Consistent marginals for the spin-½ Ising J₁–J₂ chain with a field along z

Each site n ∈ ℤ has a spin Sₙ of length ½ (ħ = 1), and

H = Σₙ [−SˣₙSˣₙ₊₁ + 1.5 SˣₙSˣₙ₊₂ − Sᶻₙ].

Bound the ground-state energy per site, e, by requiring a cluster's density matrix to look translation invariant.

Gaps and percentages come from the printed, rounded numbers, unless stated otherwise.

On S₁…S₄, sharing each term equally among its copies gives

K = −(1/3) (Sˣ₁Sˣ₂ + Sˣ₂Sˣ₃ + Sˣ₃Sˣ₄) + (3/4) (Sˣ₁Sˣ₃ + Sˣ₂Sˣ₄) − (1/4) (Sᶻ₁ + Sᶻ₂ + Sᶻ₃ + Sᶻ₄),

whose translates add up to H. The sectors of K begin at −0.6473 for even parity of the number of steps down from all spins up and −0.571 for odd. So e ≥ −0.6473 (bounds are verified and rounded outwards). Averaged over translations, the true state has the same reduced density matrix (marginal) on S₁S₂S₃ and S₂S₃S₄, and minimizing ⟨K⟩ under that condition raises the bound to −0.6277. To see what matters, each row below requires one more operator to have the same mean on all its copies in the cluster. Each was picked for its gain and simplicity, from up to 13 tried at that step.

operator | copies' means in the previous optimal density matrix | e ≥ | part of the full gain so far | lost if only this row is dropped (from unrounded values)
SˣₙSˣₙ₊₁ | 0.10, −0.07, 0.10 | −0.6354 | 61% | 64%
SʸₙSʸₙ₊₁ | −0.025, −0.047, −0.025 | −0.6288 | 94% | 38%
Sᶻₙ | 0.406, 0.398, 0.398, 0.406 | −0.6277 | 100% | 5%

The multipliers of these conditions add terms that cancel between translates. Rounded, they give the certificate

K′ = −0.18 Sˣ₁Sˣ₂ − 0.64 Sˣ₂Sˣ₃ − 0.18 Sˣ₃Sˣ₄ + 0.75 Sˣ₁Sˣ₃ + 0.75 Sˣ₂Sˣ₄ − 0.08 Sᶻ₁ − 0.42 Sᶻ₂ − 0.42 Sᶻ₃ − 0.08 Sᶻ₄ + 0.26 Sʸ₁Sʸ₂ − 0.52 Sʸ₂Sʸ₃ + 0.26 Sʸ₃Sʸ₄.

The sectors of K′ begin at −0.62773 for even parity and −0.623 for odd. So e ≥ −0.6278. The last row's −0.6277 uses the multipliers before rounding, in a separate certificate.

On S₁…S₅, equal shares give −0.6242, and equal marginals on S₁…S₄ and S₂…S₅ give −0.6025.

operator | copies' means in the previous optimal density matrix | e ≥ | part of the full gain so far | lost if only this row is dropped (from unrounded values)
SᶻₙSᶻₙ₊₁ | 0.175, 0.151, 0.151, 0.175 | −0.61641 | 36% | 0.2%
SʸₙSʸₙ₊₂ | 0.082, 0.130, 0.082 | −0.6107 | 62% | 33%
Sᶻₙ | 0.384, 0.438, 0.381, 0.438, 0.384 | −0.6093 | 69% | 22%
SˣₙSˣₙ₊₁ | 0.045, 0.015, 0.015, 0.045 | −0.6047 | 90% | 14%
SᶻₙSˣₙ₊₁Sˣₙ₊₂ | 0.022, 0.020, 0.019 | −0.6041 | 93% | 3%

Rounded, the multipliers of these conditions give

K″ = −0.2 Sˣ₁Sˣ₂ − 0.6 Sˣ₂Sˣ₃ − 0.3 Sˣ₃Sˣ₄ + 0.1 Sˣ₄Sˣ₅ + 0.5 Sˣ₁Sˣ₃ + 0.5 Sˣ₂Sˣ₄ + 0.5 Sˣ₃Sˣ₅ − 0.05 Sᶻ₁ − 0.15 Sᶻ₂ − 0.6 Sᶻ₃ − 0.15 Sᶻ₄ − 0.05 Sᶻ₅ − 0.05 Sᶻ₁Sᶻ₂ + 0.05 Sᶻ₃Sᶻ₄ − 0.15 Sʸ₁Sʸ₃ + 0.2 Sʸ₂Sʸ₄ − 0.05 Sʸ₃Sʸ₅ + 0.4 Sᶻ₁Sˣ₂Sˣ₃ − 0.4 Sᶻ₃Sˣ₄Sˣ₅.

The sectors of K″ begin at −0.60502 for even parity and −0.603 for odd. So e ≥ −0.6051. The last row's −0.6041 uses the multipliers before rounding, and the full −0.6025 uses all the conditions, in separate certificates.

Matrix-product states of bond dimension χ give e ≤ −0.563 (χ = 2), −0.5850 (χ = 4) and −0.5851 (χ = 8 to 32). The best product state found has −0.5417, so the correlation energy is about 0.0434. The table's three lower bounds impose no condition, equal means for the terms of H, and equal marginals. The gap from the third to −0.5851 is given relative to the correlation energy.

cluster | states | no condition | terms of H | marginals | gap | time
S₁S₂S₃ | 8 | −0.676 | −0.638 | −0.638 | 122% | 0.2 s
S₁…S₄ | 16 | −0.6473 | −0.6352 | −0.6277 | 98% | 0.01 s
S₁…S₅ | 32 | −0.6242 | −0.6046 | −0.6025 | 40% | 0.02 s
S₁…S₆ | 64 | −0.620 | −0.603 | −0.598 | 30% | 0.04 s
S₁…S₇ | 128 | −0.612 | −0.5947 | −0.5939 | 20% | 0.5 s

Hence −0.5939 ≤ e ≤ −0.5851. The lower bound comes from the marginals on S₁…S₇, by a separate certificate that is not printed. On S₁…S₇, operators outside H close 8% of the gap left at −0.5947.

uncertified mean | optimum on 4 spins | on 7 | trial state
SˣₙSˣₙ₊₁ | 0.006 | 0.029 | 0.024
SˣₙSˣₙ₊₂ | −0.145 | −0.103 | −0.094
Sᶻₙ | 0.404 | 0.411 | 0.420
SʸₙSʸₙ₊₁ | −0.021 | −0.030 | −0.031

The optimum has entropy under 0.01 bits on S₁…S₄ but 0.46 on S₁S₂S₃, a drop that no translation-invariant state can have. On S₁…S₇ the drop is 0.43 bits.

With coefficient g on O = Sᶻₙ, equal marginals within S₁…S₆ and freshly optimized trial states with χ ≤ 16 give:

g | e ≥ | e ≤ | product state | gap | ⟨O⟩ at the optimum | in the trial state
−0.25 | −0.3872 | −0.3855 | −0.3854 | too little correlation energy | 0.104 | 0.085
−0.5 | −0.4295 | −0.4183 | −0.4167 | 700% | 0.235 | 0.182
−1 | −0.598 | −0.5851 | −0.5417 | 30% | 0.406 | 0.420
−1.5 | −0.8152 | −0.8085 | −0.7507 | 12% | 0.457 | 0.464
−2 | −1.0491 | −1.0449 | −1.0000 | 9.4% | 0.476 | 0.479